Sums of squares for the gap of a 5-state chain with a matrix-product ground state

On an infinite chain with the states |0⟩, |1⟩, |2⟩, |3⟩, |4⟩, Ω has amplitudes ⋯A(s₁)A(s₂)⋯, where
A(0) = [[0,1,0], [1,0,0], [1,0,0]]
A(1) = [[0,0,1], [0,0,0], [0,0,0]]
A(2) = [[1,0,0], [0,0,0], [0,0,0]]
A(3) = [[0,0,0], [0,0,0], [1,1,0]]
A(4) = [[0,0,0], [0,1,0], [0,2,0]]
In H = Σhᵢ, each h projects 2 adjacent sites on the kernel of their density matrix in Ω. Bound the bulk gap Δ.

All bounds are rounded outwards (lower ones down, upper ones up). The percentage width comes from the printed bounds.

The entries of A(s₁)A(s₂) give the 2-site states that occur in Ω:
(1,1): |00⟩ + |10⟩ + |13⟩ + |22⟩
(1,2): |04⟩ + |13⟩ + 2|14⟩ + |20⟩
(1,3): |21⟩
(2,1): |02⟩ + |40⟩
(2,2): |00⟩ + |44⟩
(2,3): |01⟩
(3,1): |02⟩ + |30⟩ + |32⟩ + 2|40⟩
(3,2): |00⟩ + |30⟩ + |34⟩ + 2|44⟩
(3,3): |01⟩ + |31⟩
They span 9 of 25 dimensions. Products of length 2 span all 3×3 matrices and 3 sites have exactly 9 zero-energy states. So on any longer stretch those differ only by their end indices, and Ω is the infinite chain's only one. The range of h, split into the parts P that it does not mix, is the orthogonal complement, spanned by these orthogonal vectors (squared norms in brackets):
P₁: φ₁ = |03⟩ (1); φ₂ = |11⟩ (1); φ₃ = |12⟩ (1); φ₄ = |23⟩ (1); φ₅ = |24⟩ (1); φ₆ = |33⟩ (1); φ₇ = |41⟩ (1); φ₈ = |42⟩ (1); φ₉ = |43⟩ (1)
P₂: φ₁₀ = |04⟩ − |20⟩ (2); φ₁₁ = |10⟩ − |22⟩ (2); φ₁₂ = |02⟩ + |32⟩ − |40⟩ (3); φ₁₃ = |04⟩ − |14⟩ + |20⟩ (3); φ₁₄ = 2|00⟩ − |10⟩ − |22⟩ + 2|34⟩ − 2|44⟩ (14); φ₁₅ = |02⟩ − |04⟩ − 3|10⟩ + 6|13⟩ − 2|14⟩ − |20⟩ − 3|22⟩ + 3|30⟩ − 2|32⟩ − 3|34⟩ − |40⟩ (84); φ₁₆ = 6|00⟩ + 5|02⟩ + 2|04⟩ + 3|10⟩ − 12|13⟩ + 4|14⟩ + 2|20⟩ + 3|22⟩ + 15|30⟩ − 10|32⟩ − 9|34⟩ − 5|40⟩ − 6|44⟩ (714)

The transfer map E(X) = ΣA(s)XA(s)ᵀ is [[1,0,0,0,1,0,0,0,1], [0,0,0,1,0,0,0,0,0], [0,0,0,1,0,0,0,0,0], [0,1,0,0,0,0,0,0,0], [1,0,0,0,1,0,0,0,0], [1,0,0,0,2,0,0,0,0], [0,1,0,0,0,0,0,0,0], [1,0,0,0,2,0,0,0,0], [2,1,0,1,5,0,0,0,0]] on X₁₁,X₁₂,X₁₃,X₂₁,X₂₂,X₂₃,X₃₁,X₃₂,X₃₃. From (x + 1)x⁴(x − 1)(x − 3)(x² + x + 1) = 0 its top eigenvalue is λ = 3, with left eigenvector L = [[6,1,0], [1,8,0], [0,0,2]] and right R = [[6,0,0], [0,3,4], [0,4,9]]. The next in modulus is 1, so the correlation length is 0.910.

Upper bound. Superpose, with phases zˣ = e^(ikx), the states in which site x has B in place of A, where B(0) = 2e₂₁, B(1) = −3e₁₃, B(2) = 0, B(3) = 0, B(4) = 2e₂₂ in matrix units eᵢⱼ. A term of H feels only the copies with B under it, and each φ with N ≠ 0 contributes:
φ | N = ⟨φ|BA + zAB⟩ | tr(N†LNR)/‖φ‖²
φ₁₀ | 2ze₁₂ | 36
φ₁₁ | −3e₁₁ | 162
φ₁₂ | −2ze₂₁ − 4ze₃₁ | 128
φ₁₃ | (6+2z)e₁₂ | 240 + 144 cos k
φ₁₄ | (3+4z)e₁₁ − 4ze₂₂ − 4ze₃₂ | 690/7 + (432/7) cos k
φ₁₅ | −9e₁₁ + (−6−2z)e₁₂ − 2ze₂₁ + 2ze₃₁ − 6ze₃₂ | 341/7 + (54/7) cos k
φ₁₆ | (27+12z)e₁₁ + (12+4z)e₁₂ − 10ze₂₁ − 12ze₂₂ + 10ze₃₁ − 42ze₃₂ | 8770/119 + (3492/119) cos k
The sum 93651/119 + (28890/119) cos k, over λ²tr(LR) = 702, is the energy per site: 0.94814 at k = 2π/3. Less their component −1/13 along Ω, copies 0,1,2,3 sites apart overlap by 558/169, −107/507, −685/1521, 88/507, and the Fourier sum of all overlaps is the squared norm per site, 735/169. So Δ ≤ 0.219. The single mode Σₓe^(ikx)(Oₓ − ⟨O⟩)Ω with O = |1⟩⟨1| and k = π gives 79/272. Optimizing B on 1, 2, 3 sites (36, 180, 900 parameters, 7 s) gives Δ ≤ 0.202, 0.176, 0.174 at k = 11π/16.

Lower bounds. Let εₘ be the least nonzero level of m consecutive terms with open ends. Terms more than 1 apart commute, so their products are ≥ 0, and ‖h‖ ≤ 1. Squaring the block and adding its translates, as Knabe did, then gives Δ ≥ (mεₘ − 1)/(m − 1), which no length below makes positive. More flexibly, a semidefinite program makes Σᵢⱼhᵢhⱼ/(m − |i − j|) − γΣhᵢ/m + Y⊗1 − 1⊗Y ≥ 0 on the block, where Y acts on the excited states of m − 1 terms, within each class of strings that they connect. Over all translates Y cancels and only distant products are missing, so H² ≥ γH and Δ ≥ γ.
m | largest matrix | εₘ ≥ | unknowns in Y | γ | seconds
2 | 72 | 0.1592 | 37 | fails (≈ −0.32) | 0.1
3 | 367 | 0.1488 | 2384 | 0.124 | 13

What mattered at m = 3. Each version of that inequality is limited by a worst block state (uncertified), whose products at distance 0, 1, … add up to about the best γ, in units of its energy. With Y = 0 it has 20, 51, 29% of its energy on successive terms, whereas Y forces equal shares.
version | % of its energy in the leading parts of h | products by distance | γ
Y = 0 | P₂: 81, P₁: 19 | 1.000, −1.274, 0.033 | none
no products beyond distance 1 | P₂: 89, P₁: 11 | 1.000, −1.113 | none
full | P₂: 90, P₁: 10 | 1.000, −0.959, 0.083 | 0.124
The best trial state puts 7, 93% of its energy in P₁, P₂.

So 0.124 ≤ Δ ≤ 0.174, a width of 29% of the upper bound. A ring of 6 sites has gap 0.171 (uncertified).